Delsarte–Yudin and Cohn–Woo three-point bounds for 63 particles on the sphere S¹⁴ with the softened repulsion 1/(r² + 2)^(3/2)

N = 63 classical particles lie on the unit sphere in ℝ¹⁵, and r is the chord between two. The energy E sums 1/(r² + 2)^(3/2) over all 1953 pairs, and E₀ is its minimum.

Bounds are rounded outwards (lower ones down, upper ones up). The percentages that pairs and triples leave or close come from the printed bounds.

With t = x·y = 1 − r²/2, a pair has f(t) = 1/(4 − 2t)^(3/2). The zonal polynomials of S¹⁴ are P₁ = t, P₂ = (15t² − 1)/14, P₃ = (17t³ − 3t)/14, P₄ = (323t⁴ − 102t² + 3)/224, … By the addition theorem, each structure factor S_k = 1 + (2/63) Σ_pairs P_k(t) is a sum of squares. For h = Σ c_k P_k,
E = 1984.5 c₀ − 31.5 h(1) + Σ_pairs (f − h) + 31.5 Σ_(k≥1) c_k S_k,
so E₀ ≥ 1984.5 c₀ − 31.5 h(1) if h ≤ f and c₁, c₂, … ≥ 0.

Where should h touch f? The uniform moments are ⟨t^j⟩ = 0, 1/15, 0, 1/85, … If S₁ to S_m vanished, a particle's 62 partners would have Σ t^j = 63⟨t^j⟩ − 1 = −1, 16/5, −1, −22/85, … up to j = m. Rule m, the Gauss or Radau quadrature for these sums, puts w partners at each root t of a polynomial. As f's derivatives are nonnegative, its Hermite interpolant there is an h ≤ f. Each has c_k ≥ 0, and proves E₀ ≥ 31.5 Σ w f. The last column is the rule's own 1 + Σ w P_(m+1)(t), which no real configuration can make negative. All entries are calculated from the unrounded t and w.
m | polynomial | t (w) | f(t) | lower bound | S_(m+1)
1 | 62t + 1 | −0.016 (62) | 0.1235 | 241.20 | −3.4
2 | (t + 1)(305t − 11) | −1 (3.12), 0.036 (58.88) | 0.06804, 0.1285 | 244.93 | −2.6
3 | 235t² + 70t − 11 | −0.412 (15.33), 0.114 (46.67) | 0.09441, 0.1365 | 246.2236 | 1.0
At m = 4 the rule needs w = −3.5 at t = −1. Rule 3 has S₅ = 1.5, S₆ = 0.95, S₇ = 0.84, S₈ = 1.0, S₉ = 1.0, and nothing negative up to k = 16, so by duality those degrees add nothing.

For an explicit h of degree 3, round the nodes to −0.4, −0.4, 0.1, 0.1 (doubled where h is tangent). Calculated unrounded and shown to 7 decimals, f's divided differences are
order 0: 0.0950907, 0.0950907, 0.1349972, 0.1349972
order 1: 0.0594317, 0.0798129, 0.1065767
order 2: 0.0407623, 0.0535277
order 3: 0.0255307
h = 0.0950907 + 0.0594317(t + 0.4) + 0.0407623(t + 0.4)² + 0.0255307(t + 0.4)²(t − 0.1)
= 0.1249769 + 0.094084t + 0.0586338t² + 0.0255307t³
= 0.1288858 + 0.0985894 P₁ + 0.0547249 P₂ + 0.0210253 P₃.
Here f − h = (t + 0.4)²(t − 0.1)² f⁽⁴⁾(ξ)/24 ≥ 0, h(1) = 0.3032254 and E₀ ≥ 246.222.

Could real particles follow rule 3? Call its shells A, B. The polynomials ℓ_a = Σ ℓ_ak P_k that are 1 on shell a and 0 on the others are 0.2165 − 1.9036 P₁, 0.7835 + 1.9036 P₁. Sums of their products would be uniform averages, so a pair in shell c, at t, would carry 63 Σ ℓ_ak ℓ_bk P_k(t)/n_k − ℓ_a(1)δ_bc − ℓ_b(1)δ_ac triangles with the other sides a and b, where n_k = 1, 15 counts harmonics. The table uses the unrounded t and ℓ.
ab on c | Gram determinant | count
AA on A | 0.352 | 0.062
AB on A | 0.687 | 14.263
BB on A | 0.794 | 32.411
AA on B | 0.687 | 4.683
AB on B | 0.794 | 10.642
BB on B | 0.964 | 35.032
The counts aren't all integers. About one particle, each of its B partners would see others at azimuthal cosines −0.43 (×10.642), 0.102 (×35.032), so (from the unrounded values) their structure factors on S¹³ would start 0, 0, 0.23, 1.1, 1.38, 0.93.

For three distinct particles x, y, z let u = x·y, v = x·z, p = y·z − uv and q = (1 − u²)(1 − v²). The zonal polynomials of the azimuths about x become Q₀ = 1, Q₁ = p, Q₂ = (14p² − q)/13, Q₃ = (16p³ − 3pq)/13, Q₄ = (96p⁴ − 32p²q + q²)/65, Q₅ = (24p⁵ − 12p³q + pq²)/13, … Averaged over triples, M_k[i, j] = 61⟨u^i v^j Q_k⟩ + ⟨u^(i+j) (1 − u²)^k⟩ is positive semidefinite, by the same addition theorem, and the Gram determinant requires q ≥ p². A semidefinite program adds this up to total degree D, and interval arithmetic verifies its bound.
D | moments | nearest shells t (w) with w > 0.06, uncertified | lower bound | seconds
6 | 22 | −0.41 (15.3), 0.11 (46.7) | no gain | 0.1
8 | 40 | −0.41 (15.3), 0.11 (46.7) | no gain | 0.4
10 | 66 | −0.41 (15.3), 0.11 (46.7) | no gain | 0.7
12 | 101 | −0.41 (15.3), 0.11 (46.7) | no gain | 1.6

The best of 1000 numerical descents has, numerically, 16 kinds of site, with t from −0.573 to 0.188. Its verified energy gives 246.2236 ≤ E₀ ≤ 246.2589. Random positions average 252.234, so the correlation energy (the amount that the upper bound saves) is 5.975. Pairs alone leave 0.59% of the correlation energy. Triples close 0% of that at D = 6, 0% at D = 8, 0% at D = 10 and 0% at D = 12, leaving 0.59%.